The anatomy of a DQG certificate for dimethylberyllium (CH₃BeCH₃) with Be–C1 at 2.9 Å, (8e, 10o)

The model geometry is D3d, with these bond lengths in Å: each Be–C 1.72; C1–H1, C1–H2, C1–H3, C2–H4, C2–H5, C2–H6 1.09. Angles: C1–Be–C2 180°, H1–C1–Be 114°. Dihedrals: H1–C1–C2–H4 60°, H3–C1–C2–H4 180°. From there Be–C1 is set to 2.9 Å, the pieces moving rigidly. H is the Coulomb Hamiltonian of 8 electrons in the 10 natural orbitals of a ¹A′ CASSCF/def2-SVP solution, with 7 inner orbitals (6 a′, 1 a″) kept full. This finite model is defined by its integrals in double precision, and its lower bounds say nothing about the continuum.

Orbitals (Cs labels; main atomic weights; outer means beyond the valence shells):
1 (a′): σ(C–H); H4/H5/H6 1s 42%, C2 2p 36%
2 (a′): σ(C2–H5); C2 2p 56%, H5 1s 29%
3 (a″): σ(C2–H4, C2–H6); C2 2p 56%, H4/H6 1s 43%
4 (a′): σ(Be–C1); C1 2p 51%, Be 2s 25%
5 (a′): σ*(Be–C1); Be 2s 38%, C1 2p 31%, Be 2p 19%
6 (a′): σ*(C–H); H4/H5/H6 1s 50%, C2 2s 29%
7 (a′): σ*(C2–H5); C2 2p 42%, H5 1s 37%
8 (a″): σ*(C2–H4, C2–H6); H4/H6 1s 55%, C2 2p 42%
9 (a′), 10 (a″): outer

The determinant Φ with occupations |2222000000⟩ lies at −93.6649 hartree. E is H's lowest singlet eigenvalue, in millihartree (mEh) from there, and −E will be called the correlation energy. Which spin and symmetry blocks of the D, Q and G conditions carry the lower bound, and which squares hold its slack?

Energy bounds are rounded outwards (lower ones down, upper ones up). The gaps and percentages that follow come from the printed numbers, except the channels' shares in Φ and Ψ, which are rounded to add up to 100%.

⟨H⟩ is linear in the one- and two-electron density matrices (the moments), so its minimum under conditions that every state obeys is a lower bound, here certified in interval arithmetic. The minimizing moments are called the optimum. With annihilators a, occupations n = a†a and their total N, ⟨B†B⟩ ≥ 0 for any linear combination B of monomials aa (D), a†a† (Q) or a†a (G). The moments are spin-invariant, and obey the sum rules ⟨X(N − 8)⟩ = ⟨XS_z⟩ = 0 for X = 1 or a†a. So the 8 electrons form 10 singlet and 18 triplet pairs, and the 12 holes 21 and 45. The singlet operators are P(p,q) = (a_p↑a_q↓ + a_q↑a_p↓)/√2, P(p,p) = a_p↑a_p↓ and C(p,q) = (a†_p↑a_q↑ + a†_p↓a_q↓)/√2, and the triplets are represented by R(p,q) = a_p↑a_q↑ and M(p,q) = a†_p↑a_q↓. Each condition thus splits into a singlet and a triplet channel, which are matrices with a row for each operator.

Full CI (7,028 ¹A′ functions) gives a state Ψ with the leading weights |2222000000⟩ 0.875, |2220200000⟩ 0.089, |2022002000⟩ 0.0037, |2202000200⟩ 0.0037, |1122011000⟩ 0.0037, |1212010100⟩ 0.0037 and occupations 1.979, 1.974, 1.974, 1.815, 0.185, 0.020, 0.019, 0.019, 0.007, 0.007. Ψ proves E ≤ −115.66 and is numerically exact, so a lower bound's gap to that is its own slack. DQG gives E ≥ −126.22 in 2.3 s, a gap of 10.56 mEh, or 9.1% of the correlation energy.

The multipliers found write H − L = Σ w B†B, with L the bound and w ≥ 0 in mEh, up to the sum rules and the spin average. So in Φ the squares add up to −L = 126.22 mEh. These are the largest, with the leading terms of each normalized B (all such details are uncertified).
block | terms of B that annihilate Φ | its other terms | w | ⟨B†B⟩ in Φ | product
G singlet A′ | 0.50 C(1,6) − 0.37 C(2,7) − 0.37 C(3,8) + … | −0.29 C(4,4) + 0.13 C(1,1) + 0.09 C(6,1) + 0.08 C(2,2) + 0.08 C(3,3) + … | 1364 | 0.022 | 30.0
G singlet A′ | 0.78 C(4,5) + 0.24 C(5,5) + 0.22 C(2,9) + … | 0.25 C(4,4) + 0.24 C(5,4) − 0.09 C(2,2) − 0.09 C(3,3) − 0.08 C(1,1) + … | 226 | 0.060 | 13.6
G singlet A′ | 0.49 C(2,9) + 0.49 C(3,10) − 0.45 C(4,5) + … | −0.16 C(5,4) + 0.14 C(4,4) − 0.08 C(2,2) − 0.08 C(3,3) + 0.03 C(9,2) + … | 400 | 0.028 | 11.2
G singlet A′ | 0.44 C(5,5) − 0.38 C(2,7) − 0.38 C(3,8) + … | 0.43 C(4,4) − 0.18 C(1,1) − 0.13 C(2,2) − 0.13 C(3,3) − 0.08 C(5,4) + … | 654 | 0.013 | 8.50
That is 50% of the sum.

In Ψ they add up to the gap, and the bound would be exact if every B annihilated Ψ. These are the largest there.
block | terms of B that annihilate Φ | its other terms | w | ⟨B†B⟩ in Ψ | product
G singlet A″ | 0.48 C(2,3) − 0.48 C(3,2) + 0.42 C(7,8) + … | none above 0.01 | 164 | 0.0029 | 0.476
G singlet A′ | 0.40 C(2,6) − 0.37 C(2,7) + 0.37 C(3,8) + … | −0.12 C(2,2) + 0.12 C(3,3) + 0.03 C(6,2) − 0.03 C(9,1) − 0.03 C(7,2) + … | 767 | 0.00058 | 0.445
G singlet A″ | 0.40 C(3,6) + 0.37 C(2,8) + 0.37 C(3,7) + … | 0.03 C(6,3) − 0.03 C(10,1) + 0.03 C(7,3) + 0.03 C(8,2) + 0.03 C(9,3) + … | 767 | 0.00058 | 0.445
G triplet A′ | 0.50 M(1,6) − 0.46 M(2,7) − 0.46 M(3,8) + … | −0.07 M(6,1) + 0.06 M(7,2) + 0.06 M(8,3) + … | 604 | 0.00072 | 0.435
That is 17% of the sum.

Each channel's share of those two sums, over all its squares before rounding, and the bound without it:
channel | rows | in Φ | in Ψ | E ≥ without it | factor on the gap
D singlet | 55 | 13% | 14% | −132.89 | ×1.63
D triplet | 45 | < 1% | 18% | −129.93 | ×1.35
Q singlet | 55 | 13% | 3% | −128.41 | ×1.21
Q triplet | 45 | < 1% | < 1% | −126.22 | ×1.00
G singlet | 100 | 61% | 45% | −507 | ×37.1
G triplet | 100 | 13% | 20% | −136.2 | ×1.95

Without the G singlet, the optimum violates G, for example on orbitals 1 [σ(C–H)], 2 [σ(C2–H5)], 6 [σ*(C–H)] and 7 [σ*(C2–H5)]. Take B₁ = a†₇↑a₆↑, B₂ = a†₂↑a₆↑ and B₃ = a†₂↑a₁↑.
rounded mean of | Ψ | optimum
B₁†B₁ = n₆↑(1−n₇↑) = n₆↑ − n₆↑n₇↑ | 0.010 | 0.103
B₂†B₂ = (1−n₂↑)n₆↑ = n₆↑ − n₂↑n₆↑ | 0.002 | 0.099
B₃†B₃ = n₁↑(1−n₂↑) = n₁↑ − n₁↑n₂↑ | 0.012 | 0.065
B₁†B₂ = −n₆↑a†₂↑a₇↑ | 0.000 | −0.063
B₁†B₃ = a†₆↑a₇↑a†₂↑a₁↑ = a†₂↑a†₆↑a₇↑a₁↑ | 0.006 | 0.060
B₂†B₃ = (1 − n₂↑)a†₆↑a₁↑ | 0.000 | 0.069
For B = B₁ + B₂ − B₃, the last column gives ⟨B†B⟩ = 0.103 + 0.099 + 0.065 − 2×0.063 − 2×0.060 − 2×0.069 = −0.117, against 0.012 in Ψ.

Without the G triplet, the optimum violates G, for example on orbitals 2 [σ(C2–H5)], 4 [σ(Be–C1)], 5 [σ*(Be–C1)] and 7 [σ*(C2–H5)]. Take B₁ = a†₅↑a₄↓, B₂ = a†₄↑a₅↓ and B₃ = a†₂↑a₇↓.
rounded mean of | Ψ | optimum
B₁†B₁ = n₄↓(1−n₅↑) = n₄↓ − n₄↓n₅↑ | 0.907 | 0.907
B₂†B₂ = (1−n₄↑)n₅↓ = n₅↓ − n₄↑n₅↓ | 0.092 | 0.092
B₃†B₃ = (1−n₂↑)n₇↓ = n₇↓ − n₂↑n₇↓ | 0.006 | 0.010
B₁†B₂ = a†₄↓a₅↑a†₄↑a₅↓ = −a†₄↑a†₄↓a₅↓a₅↑ | 0.290 | 0.290
B₁†B₃ = a†₄↓a₅↑a†₂↑a₇↓ = −a†₂↑a†₄↓a₇↓a₅↑ | −0.001 | −0.060
B₂†B₃ = a†₅↓a₄↑a†₂↑a₇↓ = −a†₂↑a†₅↓a₇↓a₄↑ | 0.000 | −0.007
For B = B₁ − 3B₂ + 2B₃, the last column gives ⟨B†B⟩ = 0.907 + 9×0.092 + 4×0.010 − 6×0.290 − 4×0.060 + 12×0.007 = −0.121, against 0.015 in Ψ.

Without the D singlet, the optimum violates D, for example on orbitals 4 [σ(Be–C1)], 5 [σ*(Be–C1)] and 10 [outer]. Take B₁ = a₅↓a₄↑ and B₂ = a₁₀↓a₁₀↑.
rounded mean of | Ψ | optimum
B₁†B₁ = n₄↑n₅↓ | 0.000 | 0.000
B₂†B₂ = n₁₀↑n₁₀↓ | 0.002 | 0.000
B₁†B₂ = a†₄↑a†₅↓a₁₀↓a₁₀↑ | 0.000 | −0.013
In the last column B₁ has a mean square of about zero, which by Cauchy–Schwarz leaves no room for such a cross term. For B = B₁ + B₂, ⟨B†B⟩ = 0.000 + 0.000 − 2×0.013 = −0.026, against 0.002 in Ψ.

Without the D triplet, the optimum violates D, for example on orbitals 2 [σ(C2–H5)], 3 [σ(C2–H4, C2–H6)], 7 [σ*(C2–H5)] and 8 [σ*(C2–H4, C2–H6)]. Take B₁ = a₇↑a₂↑ and B₂ = a₈↑a₃↑.
rounded mean of | Ψ | optimum
B₁†B₁ = n₂↑n₇↑ | 0.0022 | −0.0001
B₂†B₂ = n₃↑n₈↑ | 0.0022 | −0.0001
B₁†B₂ = a†₂↑a†₇↑a₈↑a₃↑ | −0.0010 | −0.0019
The last column's −0.0001 for B₁ is already impossible, and the cross term makes it worse. For B = B₁ + B₂, ⟨B†B⟩ = −0.0001 − 0.0001 − 2×0.0019 = −0.0040, against 0.0024 in Ψ.

Without the Q singlet, the optimum violates Q, for example on orbitals 1 [σ(C–H)], 4 [σ(Be–C1)] and 5 [σ*(Be–C1)]. Take B₁ = a†₁↑a†₁↓ and B₂ = a†₄↑a†₅↓.
rounded mean of | Ψ | optimum
B₁†B₁ = (1−n₁↑)(1−n₁↓) = 1 − n₁↑ − n₁↓ + n₁↑n₁↓ | 0.004 | 0.007
B₂†B₂ = (1−n₄↑)(1−n₅↓) = 1 − n₄↑ − n₅↓ + n₄↑n₅↓ | 0.000 | 0.003
B₁†B₂ = a₁↓a₁↑a†₄↑a†₅↓ = a†₄↑a†₅↓a₁↓a₁↑ | 0.000 | −0.013
In the last column the cross term's size exceeds the Cauchy–Schwarz limit √(0.007×0.003) = 0.005. For B = B₁ + B₂, ⟨B†B⟩ = 0.007 + 0.003 − 2×0.013 = −0.016, against 0.004 in Ψ.

Dropping a single symmetry block of G gives these lower bounds, and factors on the gap.
symmetry | rows | singlet | triplet
A′ | 58 | −481 (×34.6) | −134.56 (×1.79)
A″ | 42 | −140.9 (×2.39) | −127.43 (×1.11)